Three lower bounds compared for a particle on the 3-sphere

(a) A particle on the unit 3-sphere has H = −∇² + V with V = −cos²θ − (1/2) cos³θ (ħ²/2m = 1), where θ is the angle from a pole. E₀ is its lowest energy. Bound E₀ by a solvable potential, by a factorization and by Temple's inequality.
(b) As in (a), with V = −cos²θ − cos³θ.

Bounds are rounded outwards (lower ones down, upper ones up), and energy variances are rounded up. Gaps, percentages and ratios of misses come from the rounded numbers as printed.

(a) The ground state has no node, so work among functions of θ alone. Here ∇²ψ = ψ″ + 2ψ′ cot θ, with weight sin²θ. With c = cos θ ∈ [−1, 1], V = −c³/2 − c².

Without V, level n is n(n + 2). Since
  V + 3/2 = −c³/2 − c² + 3/2 = (1 − c)[(1/2)(c + 3/2)² + 3/8] ≥ 0
min–max gives E₀ ≥ −3/2.

For real W(θ), integrating ‖ψ′ + Wψ‖² by parts gives H = A†A + U, with A = d/dθ + W and U = V + div W − W², where div W = W′ + 2W cot θ. As A†A ≥ 0, E₀ ≥ inf U, and a number lies under U if the difference can be written with no negative term. With W = (kc² + bc + a) sin θ, U = k²c⁶ + 2bkc⁵ + (2ak + b² − k²)c⁴ + (2ab − 2bk + 5k − 1/2)c³ + (a² − 2ak − b² + 4b − 1)c² + (−2ab + 3a − 2k)c − a² − b, and inf U is largest near a = 0.0785, b = 0.258 and k = 0.0942. For W = (c²/10 + 13c/50 + 2/25) sin θ,
  div W = c³/2 + 26c²/25 + c/25 − 13/50 and W² = −c⁶/100 − 13c⁵/250 − 46c⁴/625 + 13c³/1250 + 193c²/2500 + 26c/625 + 4/625
  U = c⁶/100 + 13c⁵/250 + 46c⁴/625 − 13c³/1250 − 93c²/2500 − c/625 − 333/1250
  U + 34/125 = (c + 3/5)²[(1/100)(c² + 2c − 6/5)² + (3/500)(c − 4/15)² + 11/93750] + (43/31250)(c − 2/5)² ≥ 0
so E₀ ≥ −34/125 = −0.272.

Let E₁ be the next level in this sector. Without V, level n is n(n + 2). Since
  V + 3/2 = −c³/2 − c² + 3/2 = (1 − c)[(1/2)(c + 3/2)² + 3/8] ≥ 0
min–max gives E₁ ≥ 3 − 3/2 = 3/2. If E₁ ≥ ρ, then (H − E₀)(H − ρ) ≥ 0, so a state of mean energy η < ρ and variance σ² gives Temple's bounds η − σ²/(ρ − η) ≤ E₀ ≤ η.

For ψ = 1 + c/12 + c²/6, Hψ = −c⁵/12 − 5c⁴/24 − 7c³/12 + c²/3 + c/4 − 1/3. Averaging over the normalized measure, ⟨cⁿ⁺²⟩/⟨cⁿ⟩ = (n + 1)/(n + 4) and odd moments vanish, so ⟨c²⟩ = 1/4, ⟨c⁴⟩ = 1/8, ⟨c⁶⟩ = 5/64, ⟨c⁸⟩ = 7/128 and ⟨c¹⁰⟩ = 21/512. Then
  ‖ψ‖² = ⟨c⁴/36 + c³/36 + 49c²/144 + c/6 + 1⟩ = 1/288 + 49/576 + 1 = 209/192
  (ψ, Hψ) = ⟨−c⁷/72 − c⁶/24 − 19c⁵/96 − 29c⁴/144 − 37c³/72 + 43c²/144 + 2c/9 − 1/3⟩ = −5/1536 − 29/1152 + 43/576 − 1/3 = −147/512
  ‖Hψ‖² = ⟨c¹⁰/144 + 5c⁹/144 + 9c⁸/64 + 3c⁷/16 + 23c⁶/144 − 7c⁵/16 − c⁴/24 + 5c³/9 − 23c²/144 − c/6 + 1/9⟩ = 7/24576 + 63/8192 + 115/9216 − 1/192 − 23/576 + 1/9 = 177/2048
so η = (−147/512)/(209/192) = −441/1672 and σ² = (177/2048)/(209/192) − (441/1672)² < 0.00983. Thus E₀ ≥ −441/1672 − 0.00983/(3/2 + 441/1672) > −0.2694.

So −0.2694 ≤ E₀ ≤ −0.2637, a gap of 0.46% of the zero-point energy (1.24). Numerically (uncertified) E₀ ≈ −0.26472. On the same scale the lower bounds −1.5000, −0.2720 and −0.2694 miss it by 100%, 0.59% and 0.38%, and the upper by 0.082%. Here Temple's inequality comes 0.00728/0.00468 ≈ 1.6 times closer than the factorization.

(b) With c = cos θ ∈ [−1, 1], V = −c³ − c².

Without V, level n is n(n + 2). Since
  V + 2 = −c³ − c² + 2 = (1 − c)[(c + 1)² + 1] ≥ 0
min–max gives E₀ ≥ −2.

With W = ac sin θ, U = a²c⁴ − c³ + (−a² + 4a − 1)c² − a, and inf U is largest near a = 0.500. For W = (c/2) sin θ,
  div W = 2c² − 1/2 and W² = c²/4 − c⁴/4
  U = c⁴/4 − c³ + 3c²/4 − 1/2
  U + 1/2 = c⁴/4 − c³ + 3c²/4 = c²(1 − c)(3/4 − c/4) ≥ 0
so E₀ ≥ −1/2 = −0.5.

Without V, level n is n(n + 2). Since
  V + 2 = −c³ − c² + 2 = (1 − c)[(c + 1)² + 1] ≥ 0
min–max gives E₁ ≥ 3 − 2 = 1.

For ψ = 1 + c/6 + c²/6, Hψ = −c⁵/6 − c⁴/3 − 7c³/6 + c²/3 + c/2 − 1/3. Averaging over the normalized measure, ⟨cⁿ⁺²⟩/⟨cⁿ⟩ = (n + 1)/(n + 4) and odd moments vanish, so ⟨c²⟩ = 1/4, ⟨c⁴⟩ = 1/8, ⟨c⁶⟩ = 5/64, ⟨c⁸⟩ = 7/128 and ⟨c¹⁰⟩ = 21/512. Then
  ‖ψ‖² = ⟨c⁴/36 + c³/18 + 13c²/36 + c/3 + 1⟩ = 1/288 + 13/144 + 1 = 35/32
  (ψ, Hψ) = ⟨−c⁷/36 − c⁶/12 − 5c⁵/12 − 17c⁴/36 − 37c³/36 + 13c²/36 + 4c/9 − 1/3⟩ = −5/768 − 17/288 + 13/144 − 1/3 = −79/256
  ‖Hψ‖² = ⟨c¹⁰/36 + c⁹/9 + c⁸/2 + 2c⁷/3 + 35c⁶/36 − c⁵ − 5c⁴/6 + 10c³/9 + c²/36 − c/3 + 1/9⟩ = 7/6144 + 7/256 + 175/2304 − 5/48 + 1/144 + 1/9 = 727/6144
so η = (−79/256)/(35/32) = −79/280 and σ² = (727/6144)/(35/32) − (79/280)² < 0.0286. Thus E₀ ≥ −79/280 − 0.0286/(1 + 79/280) > −0.3045.

So −0.3045 ≤ E₀ ≤ −0.2821, a gap of 1.3% of the zero-point energy (1.72). Numerically (uncertified) E₀ ≈ −0.28467. On the same scale the lower bounds −2.0000, −0.5000 and −0.3045 miss it by 100%, 13% and 1.2%, and the upper by 0.15%. Here Temple's inequality comes 0.21533/0.01983 ≈ 11 times closer than the factorization.